Using the spin of an open shell in a 2-RDM bound: 6 electrons in 7 orbitals of BAs at 3.70 Å

BAs, with its nuclei 3.70 Å apart along z. We keep 6 electrons in 7 localized ROHF/def2-SVP orbitals of the triplet, and freeze the other 32. Filled in the mean field: 1 = s(As), 2 = px(As). Half filled: 3 = py(As), 4 = pz(B). Empty: 5 = pz(As), 6 = px(B), 7 = outer px(As). Outer orbitals lie beyond the valence shells.

H = Σ h_pq E_pq + ½ Σ (pq|rs)(E_pq E_rs − δ_qr E_ps), where E_pq = a_p†a_q + b_p†b_q, and a and b annihilate up and down electrons. Our bounds are for this finite model, defined by these rounded integrals, with h_pq = h_qp, (pq|rs) = (qp|rs) = (rs|pq) and all others zero. Repulsion integrals under 2 were replaced by their mean field. All energies are in millihartree.
h11 = −2354, h22 = −1846, h33 = −1858, h44 = −1092, h55 = −1820, h66 = −1014, h77 = −1167, h14 = 23, h15 = 38, h26 = 32, h27 = 303, h45 = 181, h67 = −31
(11|11) = 447, (11|22) = 392, (11|33) = 396, (11|44) = 156, (11|55) = 386, (11|66) = 140, (11|77) = 366, (22|22) = 384, (22|33) = 343, (22|44) = 150, (22|55) = 335, (22|66) = 137, (22|77) = 351, (33|33) = 390, (33|44) = 150, (33|55) = 337, (33|66) = 137, (33|77) = 319, (44|44) = 430, (44|55) = 182, (44|66) = 407, (44|77) = 149, (55|55) = 373, (55|66) = 165, (55|77) = 313, (66|66) = 480, (66|77) = 139, (77|77) = 336
(12|12) = 85, (13|13) = 86, (14|14) = 4, (15|15) = 81, (17|17) = 34, (23|23) = 22, (25|25) = 21, (27|27) = 60, (35|35) = 22, (37|37) = 9, (45|45) = 24, (46|46) = 23, (56|56) = 2, (57|57) = 8, (67|67) = 2
(11|14) = −11, (11|15) = −2, (11|26) = −12, (11|27) = −98, (11|45) = −46, (11|67) = 8, (22|14) = −9, (22|15) = −3, (22|26) = −12, (22|27) = −75, (22|45) = −37, (22|67) = 7, (33|14) = −9, (33|15) = −3, (33|26) = −10, (33|27) = −68, (33|45) = −38, (33|67) = 6, (44|14) = 11, (44|15) = −25, (44|26) = 9, (44|27) = −6, (44|45) = 60, (44|67) = −13, (55|14) = −6, (55|15) = −4, (55|26) = −8, (55|27) = −66, (55|45) = −38, (55|67) = 5, (66|14) = 10, (66|15) = −22, (66|26) = 12, (66|27) = −3, (66|45) = 60, (66|67) = −18, (77|14) = −8, (77|15) = −4, (77|26) = −10, (77|27) = −68, (77|45) = −33, (77|67) = 6
(12|16) = −4, (12|17) = −40, (12|24) = −3, (12|46) = 2, (12|47) = 4, (12|57) = 3, (13|34) = −4, (14|15) = −16, (14|27) = 4, (14|45) = 3, (15|26) = −2, (15|27) = 3, (15|45) = −2, (16|17) = 2, (17|24) = 2, (17|25) = 2, (17|47) = −2, (17|57) = −2, (23|37) = −5, (24|25) = −4, (25|57) = −5, (26|27) = 4, (26|45) = 4, (27|45) = 11, (27|67) = −3, (34|35) = −4, (45|67) = −5, (46|56) = 5

How cheaply can we narrow the window on the energy E of the lowest triplet, and how much comes from its spin alone? The variational 2-RDM (two-electron reduced density matrix) lower bound, or bootstrap, is a semidefinite program. Its unknowns are the one- and two-body moments (expectation values), and it minimizes ⟨H⟩ under conditions that the true state meets. The moments that it finds, the minimizer, need not be those of any state. They can be taken real, and averaged over spin rotations and the changes of orbitals' signs that leave H unchanged. For an open shell, averaging over rotations makes the program smaller but the bound weaker. We start with the sum rules ⟨N⟩ = 6, ⟨E_pq N⟩ = 6⟨E_pq⟩ and ⟨S²⟩ = 2, and with ⟨O†O⟩ ≥ 0 for every O that removes two electrons (the P condition), adds two (Q) or moves one (G). Our plan from the start is to take the state with Sz = S in place of the average over rotations. In the first step we compare that with some cheap conditions, and then we set a target for the gap. At each later step we try further conditions, going on to larger ones, up to a limit, if none gains much. We shortlist them by their results, and from that list keep the cheapest that meets the target, or else the cheapest that gains at least three quarters as much as the best.

For orbital 1, say, α1 = a1†a1, β1 = b1†b1, α1′ = 1 − α1, n1 = E11, m1 = 2 − n1, q1 = n1 − 1, S1 is its spin, and z1 and s1 project on zero and single occupation. A configuration lists the number of electrons in each orbital. The upper bound comes from a truncated configuration-interaction (CI) trial state, here multireference CISD (up to two electrons moved from 2111100 or 2112000), at −7079.738. Its main configurations, with their weights rounded down, are 2111100 85.5%, 2112000 13.7%, 2110200 0.40%, 2010210 0.07%, 0211101 0.06%, 2012001 0.02%. We build several such states with the help of full CI, which is affordable here, and pick one with a small error. Full CI also guides the search, by showing how much is left to gain. Numbers are computed in floating point unless they are called proved. Proved bounds are rounded outwards. Unproved energies and gains can be off by 1 in their last digit, as we round them so that they add up. Working uses the printed numbers, an expectation value given without working uses the unrounded moments, and a 0 may be a small number rounded.

Step 1. P, Q and G give −7083.589, which leaves a gap of 3.851. We show a few of the moments, rounded, in units of 10⁻⁴. We mostly pick ones that differ a lot from the trial state's, or that a test below depends on.
moment | meaning | trial state | minimizer
n6 | electrons in px(B) | 10 | 1133
q4 | excess electrons in pz(B) | 1335 | 515
s4 | pz(B) singly occupied | 8563 | 7501
s5 | pz(As) singly occupied | 8564 | 8121
q4q5 | excess electrons in pz(B) times excess electrons in pz(As) | −1431 | −1858
S4·S5 | spin correlation of pz(B) and pz(As) | −4011 | −5188
E54 | an electron from pz(B) to pz(As) | −3419 | −4179
Against the trial state, the minimizer changes the terms of H that move no electrons by +18.18. Among the others, it saves most on moving an electron from pz(B) to pz(As) (−16.77).

In this step we search separately for inequalities that involve the total spin, and reserve up to two numbered tests for them, even if other kinds of test promise more. To find the other numbered tests, we scan thousands of simple inequalities at the minimizer, and pick a few that it breaks, favouring short ones with a large estimated gain. For contrast, we sometimes add one that it meets.

(1) While pz(B) holds one electron, the other orbitals have spin ½ or 3/2, to make 1 in all. Then S4·S = ½(S² + S4² − (S − S4)²) is 1 or −½. So S4·S ≥ −½ s4.
⟨S4·S⟩ = ⟨¾ s4 + S1·S4 + S2·S4 + S3·S4 + S4·S5 + S4·S6 + S4·S7⟩ = ¾(7501) + 3 + (−2856) + (−2731) + (−5188) + 38 + (−5) ≈ −5113
⟨½ s4 + S4·S⟩ = ½(7501) + (−5113) = −1362.5, which is impossible. The trial state gives 41.

(2) W = 3 S4·S5 − 5 S3·S5 vanishes unless pz(As) has an unpaired electron. If only orbital 4 has one too, W ≥ −9/4, and if only 3 has, W ≥ −5/4. If both have, W is −½ in the quartet and −3 or 4 in the doublets. So W ≥ −3 s5.
⟨3 s5 + 3 S4·S5 − 5 S3·S5⟩ = 3(8121) + 3(−5188) − 5(2065) = −1526, which is impossible. The trial state gives 3063. Mixing in 1526/4589 ≈ 33% of the trial state would repair it, so alone it can close at most that much of the gap.

(3) X = −q4 − q5, or 2 less the electrons in pz(B) and pz(As), takes integer values, so X² ≥ X.
⟨X⟩ = ⟨−q4 − q5⟩ = −515 − (−1727) = 1212
⟨X²⟩ = ⟨2 − s4 − s5 + 2 q4q5⟩ = 20000 − 7501 − 8121 + 2(−1858) = 662
⟨½X(X − 1)⟩ = ½(662) − ½(1212) = −275, which is impossible. The trial state gives 5.7.

Erdahl's T1 condition is ⟨O†O + OO†⟩ ≥ 0 for any sum O of products of three annihilators. The three-body terms cancel. T2 is like T1, but for products of a creator followed by two annihilators. Braces limit O to some orbitals. Three sets in braces give the orbitals for each of O's three factors. We can ask that a few orbitals have a positive reduced density matrix, with only the electron numbers and spins that the other orbitals can complete. Its higher moments are new unknowns, shared with any other condition on those orbitals.
A condition's cost is its number of Lagrange multipliers: one for an equation or inequality, and r(r + 1)/2 for each spin block with r rows, which makes 3724 for P, Q and G. Its least eigenvalue is that of its matrix at the current minimizer, in the moments' units, with a row for each distinct product of operators. Its gain is the rise in the bound when we add it and solve again. A density matrix has a row for each allowed state. Higher moments are chosen to make the least eigenvalue as large as possible, even where kept conditions share them.
Instead of averaging over rotations, we can take the member |ψ⟩ of the multiplet with Sz = S. Its up and down moments are then separate unknowns, the sum rules say that N↑ − 4, N↓ − 2 and S₊ = Σ a_p†b_p annihilate it, and each block has one change in Sz instead of one spin.
To search for good orbitals for a type of condition, we estimate the gains of many choices, solve with up to three of the most promising, and list the best. Other candidates may just take the orbitals of a numbered test. In all we solve with 15 conditions, and list 10.
condition | cost | least eigenvalue | gain
(1) alone | 1 | – | 0.296
(2) alone | 1 | – | 0.109
(1) for every choice of orbitals | 7 | – | 0.315
(3) for every choice of orbitals | 21 | – | 0.239
(2) for every choice of orbitals | 210 | – | 0.204
T2 on {2,3,4,5,6}†{5}{2,3,4,5} | 750 | −751 | 1.114
T1 on {1,2,3}{2,4,5}{2,4,6} | 861 | −316 | 1.200
T1 on {2,3,4,5,6} | 875 | −338 | 1.195
density matrix of {2,3,4,5} | 878 | −15 | 1.805
P, Q and G for Sz = S | 10675 | – | 3.041
Taking Sz = S gains most in this table, but we put a low cap on the others' cost. Adding all of T1 instead would gain 2.079 at a cost of 6958. As planned, we take Sz = S from now on, and the gap falls to 0.810. We set a target of 0.1.

Step 2. The unit is now 10⁻⁵.
moment | meaning | trial state | minimizer
n6 | electrons in px(B) | 104 | 902
z1 | s(As) empty | 107 | 179
q4n6 | excess electrons in pz(B) times electrons in px(B) | −94 | −753
α4 − β4 | spin density of pz(B) | −42402 | −41920
α5 − β5 | spin density of pz(As) | 66511 | 66127

The negative eigenvalues of the whole T1 matrix, over spin orbitals, add up to −2363 in those units, with most weight on products of the orbitals 147 (11%), 157 (10%), 127 (9%) and 125 (6%). Those of T2 add up to −10387, led by 4†17 (4%), 1†14 (4%), 5†17 (3%) and 1†15 (3%).

(4) The spin of s(As) can't pair fully with pz(B) and px(B) at once. They have spin j ≤ 1, and its product with a spin ½ is at least −(j + 1)/2. So S1·(S4 + S6) ≥ −s1.
⟨s1 + S1·S4 + S1·S6⟩ = 20 + (−103) + (−15) = −98, which is impossible. The trial state gives 21.5. So alone it can close at most 98/119.5 ≈ 82% of the gap.

(5) X = α1′ + β4 + β6 − β1′ takes integer values, so X(X − 1) ≥ 0.
⟨½X(X − 1)⟩ = ⟨β1′ − α1′β1′ + α1′β4 − β1′β4 + α1′β6 − β1′β6 + β4β6⟩ = 197 − 179 + 28 − 108 + 1 − 10 + 0 = −71, which is impossible. The trial state gives 1.6.

(6) Let T = S1 + S4 + S7, the spin of s(As), pz(B) and outer px(As), and X = s4 − s1 − s7. If just 4 is singly occupied, X = 1 and a spin is left over, so T² ≥ ¾. Otherwise X ≤ 0. So T² ≥ ¾X.
⟨T² − ¾X⟩ = ⟨(3/2) s1 + (3/2) s7 + 2 S1·S4 + 2 S1·S7 + 2 S4·S7⟩ = (3/2)(20) + (3/2)(167) + 2(−103) + 2(1) + 2(−4) = 68.5, so it holds. The trial state gives 166.

T2′ extends T2 by letting each of its two squares add its own single annihilators, on any of the same orbitals, to O. Spin-resolved P, Q and G count only the part of O|ψ⟩ whose spin equals its Sz = M ≥ 0. With O′ = [S₊, O] and O″ = [S₊, O′], its squared norm is ⟨O†O⟩ − ⟨O′†O′⟩/(2M + 2) + ⟨O″†O″⟩/(2(2M + 2)(2M + 3)).
We solve with 15 conditions, and list 12.
condition | cost | least eigenvalue | gain
(5) alone | 1 | – | 0.049
(4) alone | 1 | – | 0.067
(6) alone | 1 | – | 0.000
T2′ on {1,4} | 216 | −67 | 0.042
density matrix of {1,3,5} | 218 | – | 0.111
density matrix of {1,4,6} | 218 | – | 0.099
T2 on {1,4}†{1}{2,3,5} | 384 | −86 | 0.103
T1 on {1,5}{2,7}{1,4,5} | 548 | −122 | 0.227
T1 on {1,2,5,7} | 620 | −61 | 0.114
spin-resolved Q | 1687 | −43 | 0.025
spin-resolved P | 1687 | −110 | 0.036
spin-resolved G | 7301 | −168 | 0.221
We keep T1 on {1,5}{2,7}{1,4,5}, and the gap falls to 0.583.

Step 3.
moment | meaning | trial state | minimizer
n6 | electrons in px(B) | 104 | 695
z1 | s(As) empty | 107 | 158
α3 − β3 | spin density of py(As) | 87871 | 87666
α4 − β4 | spin density of pz(B) | −42402 | −42061
S1·S3 | spin correlation of s(As) and py(As) | 4 | 40

The negative eigenvalues of T1 add up to −1376, led by 127 (13%), 137 (7%), 157 (6%) and 126 (6%). Those of T2 add up to −6173, led by 4†17 (6%), 5†17 (4%), 1†14 (4%) and 1†15 (3%).

(7) The spin of py(As) can couple to s(As) only while that holds one electron, and S1·S3 is −¾ in a singlet and ¼ in a triplet. So S1·S3 ≤ ¼ s1.
⟨¼ s1 − S1·S3⟩ = ¼(21) − 40 ≈ −35, which is impossible. The trial state gives 2.5.

(8) X = α1′ + β4 − β1′ takes integer values, so X(X − 1) ≥ 0.
⟨½X(X − 1)⟩ = ⟨β1′ − α1′β1′ + α1′β4 − β1′β4⟩ = 175 − 158 + 27 − 73 = −29, which is impossible. The trial state gives 4.1.

We solve with 17 conditions, and list 12.
condition | cost | least eigenvalue | gain
(8) alone | 1 | – | 0.013
(7) alone | 1 | – | 0.022
density matrix of {1,3} | 26 | – | 0.027
(8) for every choice of orbitals | 42 | – | 0.013
T2 on {1,3} | 116 | −49 | 0.018
T2′ on {1,3} | 216 | −49 | 0.018
T1 on {1,2,3,7} | 620 | −59 | 0.083
T2 on {1,4,5}†{1}{2,3,7} | 846 | −59 | 0.111
T1 on {1,5}{2,7}{2,3,6,7} | 1300 | −71 | 0.138
spin-resolved P | 1687 | −170 | 0.013
spin-resolved Q | 1687 | −29 | 0.013
spin-resolved G | 7301 | −210 | 0.105
We keep T2 on {1,4,5}†{1}{2,3,7}, and the gap falls to 0.472.

Step 4. The unit is now 10⁻⁴.
moment | meaning | trial state | minimizer
n6 | electrons in px(B) | 10 | 51
q4n6 | excess electrons in pz(B) times electrons in px(B) | −9 | −42
α4 − β4 | spin density of pz(B) | −4240 | −4215
α5 − β5 | spin density of pz(As) | 6651 | 6635
E51² | a pair from s(As) to pz(As) | −70 | −116
Against the trial state, the minimizer changes the terms of H that move no electrons by +1.04. Among the others, it saves most on moving a pair from s(As) to pz(As) (−0.37), then an electron from pz(B) to pz(As) (−0.36), then two electrons from px(As) and pz(B) to pz(As) and outer px(As) (−0.22).

The negative eigenvalues of T1 add up to −113, led by 127 (16%), 456 (9%), 122 (7%) and 133 (6%). Those of T2 add up to −484, led by 4†17 (4%), 1†14 (3%), 1†12 (3%) and 5†17 (3%).

(9) This tests a diagonal element of T1 on pz(B), pz(As) and px(B), with u = a4a5a6, writing (u,v) for ⟨u†v + vu†⟩.
(u,u) = ⟨α4α5α6 + α4′α5′α6′⟩ = ⟨1 − α4 − α5 − α6 + α4α5 + α4α6 + α5α6⟩ = 10000 − 3556 − 7643 − 32 + 1202 + 4 + 21 = −4, which is impossible. The trial state gives 0.1.

We solve with 25 conditions, and list 12. From a long list like this one we also drop some at random, but never the best of all.
condition | cost | least eigenvalue | gain
T1 on {1,2,7} | 92 | −4.4 | 0.025
T2 on {2,3} | 116 | −2.6 | 0.003
T1 on {1}{2,7}{2,6,7} | 144 | −4.8 | 0.030
density matrix of {4,5,6} | 218 | – | 0.053
T2 on {1,5}†{1}{2,4,5,6,7} | 1040 | −1.9 | 0.023
T1 on {1,5}{2,7}{2,3,6,7} | 1300 | −6.8 | 0.080
spin-resolved P | 1687 | −28 | 0.014
spin-resolved Q | 1687 | −2.8 | 0.005
T1 on {1,5}{2,3,7}{2,3,6,7} | 1962 | −6.8 | 0.092
T1 on {1,5}{2,3,4,5}{2,3,5,6,7} | 6872 | −5.8 | 0.096
spin-resolved G | 7301 | −34 | 0.079
T2 on {1,4,5}†{1,4,5}{2,6,7} | 7398 | −6.4 | 0.161
We keep T2 on {1,4,5}†{1,4,5}{2,6,7}, and the gap falls to 0.311.

Step 5. The unit is now 10⁻⁵.
moment | meaning | trial state | minimizer
n6 | electrons in px(B) | 104 | 515
q3n7 | excess electrons in py(As) times electrons in outer px(As) | 0 | 34
α2 − β2 | spin density of px(As) | 87790 | 87637
α4 − β4 | spin density of pz(B) | −42402 | −42169
E51² | a pair from s(As) to pz(As) | −700 | −951

The negative eigenvalues of T1 add up to −716, led by 133 (11%), 127 (10%), 123 (9%) and 137 (7%). Those of T2 add up to −2756, led by 6†17 (3%), 7†27 (3%), 7†17 (3%) and 7†26 (2%).

(10) An orbital that is empty or doubly occupied acts as a spin ½ (Anderson's pseudospin), which adding a pair flips. W = ¼[(n3 − 1)(n7 − 1) + (E37² + E73²)] is a product of the pseudospins of py(As) and outer px(As). It is ¼ or −¾ if neither is singly occupied, and otherwise 0. So W ≤ ¼(1 − s3).
⟨¼(1 − s3) − W⟩ = ⟨¼ α7 + ¼ β7 + ½ α3β3 − ¼ α3α7 − ¼ β3α7 − ¼ α3β7 − ¼ β3β7 − a7†b7†b3a3⟩ = ¼(162) + ¼(43) + ½(0) − ¼(137) − ¼(49) − ¼(39) − ¼(14) − 1 = −9.5, which is impossible. The trial state gives 0.

We solve with 18 conditions, and list 12.
condition | cost | least eigenvalue | gain
(10) alone | 1 | – | 0.003
density matrix of {3,7} | 26 | – | 0.003
density matrix of {1,2,7} | 218 | – | 0.074
spin-resolved Q | 1687 | −4.2 | 0.002
spin-resolved P | 1687 | −138 | 0.010
T1 on {1,5}{2,3,4,5}{2,3,5,6,7} | 6872 | −46 | 0.045
T2 on {2,3,5,6,7}†{1,3}{2,3,7} | 7130 | −29 | 0.010
spin-resolved G | 7301 | −183 | 0.053
T1 on {1,7}{1,2,3,5,7}{2,3,4,5,6,7} | 8208 | −47 | 0.081
T1 on {1,2,4,5,6,7} | 8610 | −49 | 0.093
T2′ on {4,6,7}†{1,2,4,5}{1,2,6,7} | 19920 | −57 | 0.045
all of T1 | 23016 | −50 | 0.115
We keep T1 on {1,2,4,5,6,7}, and the gap falls to 0.218.

Step 6.
moment | meaning | trial state | minimizer
n6 | electrons in px(B) | 104 | 456
m1q3 | holes in s(As) times excess electrons in py(As) | 0 | 87
α2 − β2 | spin density of px(As) | 87790 | 87680
α4 − β4 | spin density of pz(B) | −42402 | −42201
E54 | an electron from pz(B) to pz(As) | −34187 | −34338

The negative eigenvalues of T1 add up to −228, led by 133 (35%), 123 (23%), 137 (16%) and 233 (3%). Those of T2 add up to −1333, led by 7†17 (4%), 7†27 (3%), 7†23 (3%) and 1†14 (2%).

(11) This tests the amplitude for moving a pair from px(As) to py(As) with the T1 operators u = b1a3b3 and v = b1a2b2.
(u,u) = ⟨β1α3β3 + β1′α3′β3′⟩ = ⟨β1′ − β1′α3 − β1′β3 + α3β3⟩ = 161 − 150 − 61 + 7 = −43, which is already impossible
(v,v) = ⟨β1α2β2 + β1′α2′β2′⟩ = ⟨β1′ − β1′α2 − β1′β2 + α2β2⟩ = 161 − 121 − 89 + 95 = 46
(u,v) = ⟨a3†b3†b2a2⟩ = −19
For O = 3u + v, (O,O) = 9(−43) + 46 + 6(−19) = −455, which is impossible. The trial state gives 6.

We solve with 8 conditions, and list 7.
condition | cost | least eigenvalue | gain
(11) for every choice of orbitals | 210 | – | 0.009
density matrix of {1,2,7} | 218 | – | 0.030
spin-resolved P | 1687 | −73 | 0.006
spin-resolved Q | 1687 | −2.5 | 0.000
spin-resolved G | 7301 | −109 | 0.036
T2 on {1,2,6,7} | 8432 | −18 | 0.013
T1 on {1,2,3,5,6,7} | 8610 | −52 | 0.014
We keep the density matrix of {1,2,7}, and the gap falls to 0.188.

We stop here, at our limit of six steps.

The bound falls short of the target. All three spin-resolved conditions, in place of our additions, would leave 0.571. Leaving out each addition in turn would lose 0.000, 0.029, 0.070, 0.049 and 0.030. For comparison, P, Q and G for Sz = S would leave 0.299 with all of T1 at a cost of 23016, or 0.021 with all of T2′ at a cost of 276276.

For the conditions that we kept, the Lagrange multipliers write H as a constant plus terms with nonnegative expectation values (a sum-of-squares certificate, too long to print). Rounding them and the trial state, checking in exact arithmetic and rounding the result outwards proves −7079.927 ≤ E ≤ −7079.738.
Evaluating the certificate in the trial state shows where the remaining gap is, rounded so as to add up: 0.014 in P, 0.012 in Q, 0.099 in G, 0.008 in T2 on {1,4,5}†{1}{2,3,7}, 0.022 in T2 on {1,4,5}†{1,4,5}{2,6,7}, 0.027 in T1 on {1,2,4,5,6,7} and 0.006 in the density matrix of {1,2,7}. The other condition has under 0.001. Full CI gives −7079.752, so 0.014 of the gap is the trial state's own error.